Effective mass along ∇y from the ground state's density, in an orthorhombic lattice with space group Pba2

In the infinite continuum, H = −∇² + (∇²√ρ)/√ρ has ground state √ρ, where

ρ = 1 + 0.3 C₁ − 0.5 C₂ + 0.25 C₃ − 0.3 C₄
C₁ = cos z
C₂ = sin z
C₃ = cos x cos y
C₄ = sin 2x sin y cos z

The coordinates are the phases of the reciprocal basis vectors, in which ∇² = ∂x² + 1.5∂y² + 2∂z². For small k along ∇y the lowest band is φ|k|². Bound φ = m/m*, which is also a mean-field condensate's superfluid fraction at this density.

Bounds and percentage ranges are rounded outwards (lower limits down, upper ones up). Percentages come from the printed numbers.

For periodic u, the state √ρ exp(iκ(y + u)) has energy κ²J, where J = ⟨ρ|∇(y + u)|²⟩ is a mean over the cell. The best u is exact to order κ², so φ = min J/1.5. Subdividing the cell proves 0.14 ≤ ρ ≤ 1.86, so φ ≥ 0.14. By Cauchy–Schwarz, any conserved current also gives a lower bound. A uniform one gives φ ≥ 1/⟨1/ρ⟩ ≥ 0.74, and straight streamlines (Leggett) the mean of each line's harmonic mean, φ ≥ 0.96. At fixed y, ρ averages to 1, so no u(y) improves on φ ≤ 1.

Any u has a residual r = ∇·ρ∇(y + u), and correcting it would lower J by exactly ⟨r (−∇·ρ∇)⁻¹ r⟩. Replacing ρ there by its extremes puts the minimum between J − R/0.14 and J − R/1.86, where R = ⟨r (−∇²)⁻¹ r⟩. These 16 waves are needed, with −∇²f = tf:

wave | t | mean square
f₁ = cos x sin y | 2.5 | 1/4
f₂ = sin 2x cos y cos z | 7.5 | 1/8
f₃ = sin x cos z | 3 | 1/4
f₄ = cos x sin y sin z | 4.5 | 1/8
f₅ = cos x sin y cos z | 4.5 | 1/8
f₆ = sin 2x cos y | 5.5 | 1/4
f₇ = sin 2y | 6 | 1/2
f₈ = sin x cos 2y cos z | 9 | 1/8
f₉ = cos 2x sin 2y | 10 | 1/4
f₁₀ = sin 3x cos z | 11 | 1/4
f₁₁ = sin 2x cos y sin 2z | 13.5 | 1/8
f₁₂ = sin 2x cos y cos 2z | 13.5 | 1/8
f₁₃ = sin 2y cos 2z | 14 | 1/4
f₁₄ = sin 3x cos 2y cos z | 17 | 1/8
f₁₅ = cos 4x sin 2y | 22 | 1/4
f₁₆ = cos 4x sin 2y cos 2z | 30 | 1/8

∇y·∇C₁ = 0, ∇y·∇C₂ = 0, ∇y·∇C₃ = −1.5 f₁ and ∇y·∇C₄ = 1.5 f₂. So u = 0 has r = −0.375 f₁ − 0.45 f₂ and R = 0.375²×(1/4)/2.5 + 0.45²×(1/8)/7.5 ≈ 0.01744, giving 0.916 ≤ φ ≤ 0.994, which gains nothing from below. Next vary u in f₁ and f₂.

−∇·(C₁∇f₁) = (5/2) f₅
−∇·(C₂∇f₁) = (5/2) f₄
−∇·(C₃∇f₁) = (3/4) f₇ + (5/4) f₉
−∇·(C₄∇f₁) = −(1/4) f₃ − (1/2) f₈ + (3/4) f₁₀ − (3/2) f₁₄
−∇·(C₁∇f₂) = (11/4) f₆ + (19/4) f₁₂
−∇·(C₂∇f₂) = (19/4) f₁₁
−∇·(C₃∇f₂) = f₃ + (7/4) f₈ + 2 f₁₀ + (11/4) f₁₄
−∇·(C₄∇f₂) = (3/8) f₇ + (7/8) f₁₃ − (11/8) f₁₅ − (15/8) f₁₆

With coefficients c₁ and c₂, J = 1.5 + 0.1875 c₁ + 0.1125 c₂ + 0.625 c₁² + 0.9375 c₂². Near its minimum, u = −0.15 f₁ − 0.06 f₂ has J ≈ 1.48256 and
r = 0.02625 f₃ − 0.1875 f₄ + 0.1125 f₅ + 0.0495 f₆ + 0.021375 f₇ + 0.04875 f₈ + 0.046875 f₉ − 0.00375 f₁₀ − 0.1425 f₁₁ + 0.0855 f₁₂ − 0.01575 f₁₃ + 0.10875 f₁₄ + 0.02475 f₁₅ + 0.03375 f₁₆.
Then R ≈ 0.00198 (its largest parts being 49% from f₄, 18% from f₅ and 9.5% from f₁₁), so 0.9789 ≤ φ ≤ 0.9877. The best u has the symmetry of ∇y·∇ρ, and all such waves up to a cutoff give:

symmetrized waves in u | J/1.5 ≤ | φ ≥ | φ ≤ | width/(1 − φ) | time
11 with t ≤ 7.5 | 0.9873 | 0.9839 | 0.9870 | 23% | 13 ms
26 with t ≤ 12 | 0.9871 | 0.9848 | 0.9869 | 16% | 1 ms
60 with t ≤ 22.5 | 0.98667 | 0.98619 | 0.98663 | 3.3% | 1 ms
132 with t ≤ 36 | 0.986579 | 0.986506 | 0.986573 | 0.50% | 12 ms
291 with t ≤ 60.5 | 0.9865629 | 0.9865546 | 0.9865622 | 0.057% | 24 ms
396 with t ≤ 75.5 | 0.9865615 | 0.9865585 | 0.9865613 | 0.021% | 35 ms

So 1.0136217 ≤ m*/m ≤ 1.0136247. Second order in ρ − 1 gives 1 − 0.01744/1.5, which is provably too high, by 13% to 14% of 1 − φ. Along ∇x, φ lies in [0.9857, 0.9859], so that direction is heavier. Along ∇z, φ lies in [0.8038, 0.8040], so that direction is heavier.

Changing the modulation gives:

ρ | second order | certified φ
1 + 0.15 C₁ − 0.25 C₂ + 0.125 C₃ − 0.15 C₄ | 0.9971 | [0.9970, 0.9971]
1 − 0.5 C₂ + 0.25 C₃ − 0.3 C₄ | 0.9884 | [0.9871, 0.9872]
1 + 0.3 C₁ + 0.25 C₃ − 0.3 C₄ | 0.9884 | [0.9877, 0.9878]
1 + 0.3 C₁ − 0.5 C₂ − 0.3 C₄ | 0.9978 | [0.9974, 0.9975]
1 + 0.3 C₁ − 0.5 C₂ + 0.25 C₃ | 0.9906 | [0.9893, 0.9894]